Two unequal rooms joined by two doors

The hard box 0 < x < 5, 0 < y < 7 has a thin hard wall at x = 3, open for 0 < y < 1 and 2 < y < 7. Bound the lowest levels of the continuum −∇².

Bounds, including those on the lowest level's shift, are rounded outwards (lower ones down, upper ones up). Gaps, percentages and the shift come from the printed numbers.

Without the wall, the first levels are 74π²/1225 = 0.5962 and 149π²/1225 = 1.200. With the doors shut, the first is 58π²/441 = 1.29804. At energy E, the mode sin qy with q = mπ/7 has κ = √(q² − E), and with unit value at the wall and zero at both ends, its slope drops there by D = κ(coth 3κ + coth 2κ).

Weinstein's method lowers the levels by relaxing ψ = 0 on the wall to the single condition ∫gψ dy = 0. Take g = 1 on (1, 1.25), 1 on (1.25, 1.75) and 4 on (1.75, 2), so that G = ∫g sin qy dy = [cos(q) + 3 cos(7q/4) − 4 cos(2q)]/q. At E = 0.694:

m | κ | D | G | G²/D ≤
1 | 0.70184i | −0.2973 | 1.1772 | −4.661
2 | 0.3342 | 1.0105 | 1.6862 | 2.814
3 | 1.0577 | 2.150 | 1.266 | 0.746
4 | 1.590 | 3.186 | 0.212 | 0.015
5 | 2.0836 | 4.168 | −0.8265 | 0.164
6 | 2.561 | 5.122 | −1.261 | 0.311
7 | 3.029 | 6.058 | −0.916 | 0.139
8 | 3.4924 | 6.985 | −0.110 | 0.002
9 | 3.9523 | 7.905 | 0.591 | 0.045
10 | 4.410 | 8.820 | 0.753 | 0.065

The later terms add at most 0.317, for a total of at most −0.043. A negative total means that the constraint removes the one level below E, so λ₁ ≥ 0.694. From above, let ψ solve −∇²ψ = Eψ in each room. Across the doors it is piecewise linear, with 0 at the ends and 0 at 0.5, 1 at 2.5 and 2 at 4.5. Its transform is F = [−2 sin(2q) + 3/2 sin(5q/2) + 13/10 sin(9q/2)]/q². At E = 0.714:

m | κ | D | F | F²D ≤
1 | 0.71595i | −0.3660 | 4.761 | −8.296
2 | 0.3028 | 0.9800 | −2.2261 | 4.857
3 | 1.04823 | 2.133 | −0.8224 | 1.443
4 | 1.584 | 3.174 | 0.209 | 0.139
5 | 2.079 | 4.159 | 0.041 | 0.007
6 | 2.557 | 5.114 | 0.2276 | 0.265
7 | 3.026 | 6.052 | 0.2837 | 0.488
8 | 3.4895 | 6.979 | −0.1146 | 0.092
9 | 3.950 | 7.900 | −0.2265 | 0.406
10 | 4.4077 | 8.815 | −0.053 | 0.025

The later terms add at most 0.495, for a total of at most −0.079. This has the sign of ∫|∇ψ|² − Eψ², so λ₁ ≤ 0.714. With several functions of each kind the sums become matrices, whose negative eigenvalues count the levels. The first row below starts afresh, with a constant g on each piece of wall and a single hat function in each door, and later rows subdivide these, most finely near the wall's tips.

functions g, ψ | λ₁ | λ₂ | λ₃ | λ₄ | λ₁'s gap/shift | time
1, 2 | 0.685 to 0.745 | 1.46 to 1.66 | 1.83 to 2.04 | 2.31 to 2.90 | 10% | 0.1 s
4, 5 | 0.694 to 0.711 | 1.48 to 1.59 | 1.846 to 1.901 | 2.32 to 2.61 | 2.8% | 0.1 s
8, 12 | 0.6971 to 0.6999 | 1.484 to 1.496 | 1.849 to 1.856 | 2.329 to 2.351 | 0.47% | 0.2 s
18, 27 | 0.69780 to 0.69811 | 1.485 to 1.488 | 1.850 to 1.852 | 2.329 to 2.332 | 0.052% | 0.4 s

The shift of λ₁ from the shut room is 0.5999 to 0.6003, and the table divides by the first. That is 85% of what removing the wall would give, with 86% of it open.